Consistent marginals for a spin-½ chain with XIX, XZ and ZZ terms

Each site n ∈ ℤ has a spin ½, with Pauli matrices Xₙ, Yₙ, Zₙ, and

H = Σₙ [−XₙXₙ₊₂ − XₙZₙ₊₁ − 0.25 ZₙZₙ₊₁].

Bound the ground-state energy per site, e, by requiring a cluster's density matrix to look translation invariant.

Gaps and percentages come from the printed, rounded numbers, unless stated otherwise.

On sites 1, 2, 3, sharing each term equally among its copies gives

K = −X₁X₃ − (1/2) (X₁Z₂ + X₂Z₃) − (1/8) (Z₁Z₂ + Z₂Z₃),

whose translates add up to H. The lowest of the 8 levels of K is −1.5936. The lowest is a root of 64λ⁴ − 196λ² + 85. So e ≥ −1.594 (bounds are verified and rounded outwards). Averaged over translations, the true state has the same reduced density matrix (marginal) on sites 1, 2 and on 2, 3, and minimizing ⟨K⟩ under that condition raises the bound to −1.387. To see what matters, each row below requires one more operator to have the same mean on all its copies in the cluster. Each was picked for its gain and simplicity, from up to 13 tried at that step.

operator | copies' means in the previous optimal density matrix | e ≥ | part of the full gain so far
XₙZₙ₊₁ | 0.95, 0.31 | −1.429 | 80%
ZₙXₙ₊₁ | 0.26, 0.91 | −1.389 | 99%

The multipliers of these conditions add terms that cancel between translates. Rounded, they give the certificate

K′ = −X₁X₃ − 0.3 X₁Z₂ − 0.7 X₂Z₃ − 0.125 Z₁Z₂ − 0.125 Z₂Z₃ − 0.2 Z₁X₂ + 0.2 Z₂X₃.

The lowest of the 8 levels of K′ is −1.3938. So e ≥ −1.394. The last row's −1.389 uses the multipliers before rounding, and the full −1.387 uses all the conditions, in separate certificates.

On sites 1…5, equal shares give −1.3780, and equal marginals on 1…4 and on 2…5 give −1.3036.

operator | copies' means in the previous optimal density matrix | e ≥ | part of the full gain so far | lost if only this row is dropped (from unrounded values)
ZₙXₙ₊₁ | 0.01, 0.77, 0.26, 0.76 | −1.3284 | 67% | 2%
XₙZₙ₊₁ | 0.57, 0.45, 0.53, 0.59 | −1.3174 | 81% | 2%
XₙXₙ₊₂ | 0.763, 0.779, 0.723 | −1.3109 | 90% | 2%
ZₙZₙ₊₂ | 0.45, 0.53, 0.53 | −1.3074 | 95% | 5%
YₙYₙ₊₁Xₙ₊₂Zₙ₊₃ | 0.171, 0.103 | −1.3059 | 97% | 2%
YₙYₙ₊₁ | 0.137, 0.139, 0.148, 0.132 | −1.3050 | 98% | 1%

Rounded, the multipliers of these conditions give

K″ = −0.22 X₁X₃ − 0.3 X₂X₄ − 0.48 X₃X₅ − 0.24 X₁Z₂ − 0.24 X₂Z₃ − 0.42 X₃Z₄ − 0.1 X₄Z₅ − 0.06 Z₁Z₂ − 0.065 Z₂Z₃ − 0.065 Z₃Z₄ − 0.06 Z₄Z₅ − 0.06 Z₁X₂ + 0.04 Z₂X₃ − 0.2 Z₃X₄ + 0.22 Z₄X₅ − 0.12 Z₁Z₃ + 0.04 Z₂Z₄ + 0.08 Z₃Z₅ + 0.06 Y₁Y₂X₃Z₄ − 0.06 Y₂Y₃X₄Z₅ − 0.02 Y₁Y₂ − 0.04 Y₂Y₃ + 0.14 Y₃Y₄ − 0.08 Y₄Y₅.

The lowest of the 32 levels of K″ is −1.3061. So e ≥ −1.3061. The last row's −1.3050 uses the multipliers before rounding, and the full −1.3036 uses all the conditions, in separate certificates.

Matrix-product states of bond dimension χ give e ≤ −1.261 (χ = 2) and −1.267 (χ = 4 to 32). The best product state found has −1.2500, so the correlation energy is about 0.0170. The table's three lower bounds impose no condition, equal means for the terms of H, and equal marginals. The gap from the third to −1.267 is given relative to the correlation energy.

cluster | states | no condition | terms of H | marginals | gap | time
1, 2, 3 | 8 | −1.594 | −1.429 | −1.387 | 706% | 0.01 s
1…4 | 16 | −1.419 | −1.387 | −1.387 | 706% | 0.01 s
1…5 | 32 | −1.3780 | −1.331 | −1.3036 | 215% | 0.02 s
1…6 | 64 | −1.348 | −1.307 | −1.3036 | 215% | 0.09 s
1…7 | 128 | −1.332 | −1.294 | −1.281 | 82% | 2 s

Hence −1.281 ≤ e ≤ −1.267. The lower bound comes from the marginals on sites 1…7, by a separate certificate that is not printed. On sites 1…7, operators outside H close 48% of the gap left at −1.294.

uncertified mean | optimum on 3 spins | on 7 | trial state
XₙXₙ₊₂ | 0.778 | 0.752 | 0.759
XₙZₙ₊₁ | 0.567 | 0.489 | 0.464
ZₙZₙ₊₁ | 0.165 | 0.155 | 0.181
ZₙXₙ₊₁ | 0.567 | 0.488 | 0.461

The optimum has entropy 1.00 bits on sites 1, 2, 3 but 1.45 on 1, 2, a drop that no translation-invariant state can have. On 1…7 the drop is 0.49 bits.

With coefficient g on O = ZₙZₙ₊₁, equal marginals within sites 1…6 and freshly optimized trial states with χ ≤ 16 give:

g | e ≥ | e ≤ | product state | gap | ⟨O⟩ at the optimum | in the trial state
−0.125 | −1.290 | −1.248 | −1.227 | 200% | 0.074 | 0.130
−0.25 | −1.3036 | −1.267 | −1.2500 | 215% | 0.145 | 0.181
−0.375 | −1.327 | −1.293 | −1.277 | 213% | 0.213 | 0.235
−0.5 | −1.357 | −1.326 | −1.309 | 182% | 0.279 | 0.292
−0.75 | −1.443 | −1.414 | −1.390 | 121% | 0.405 | 0.414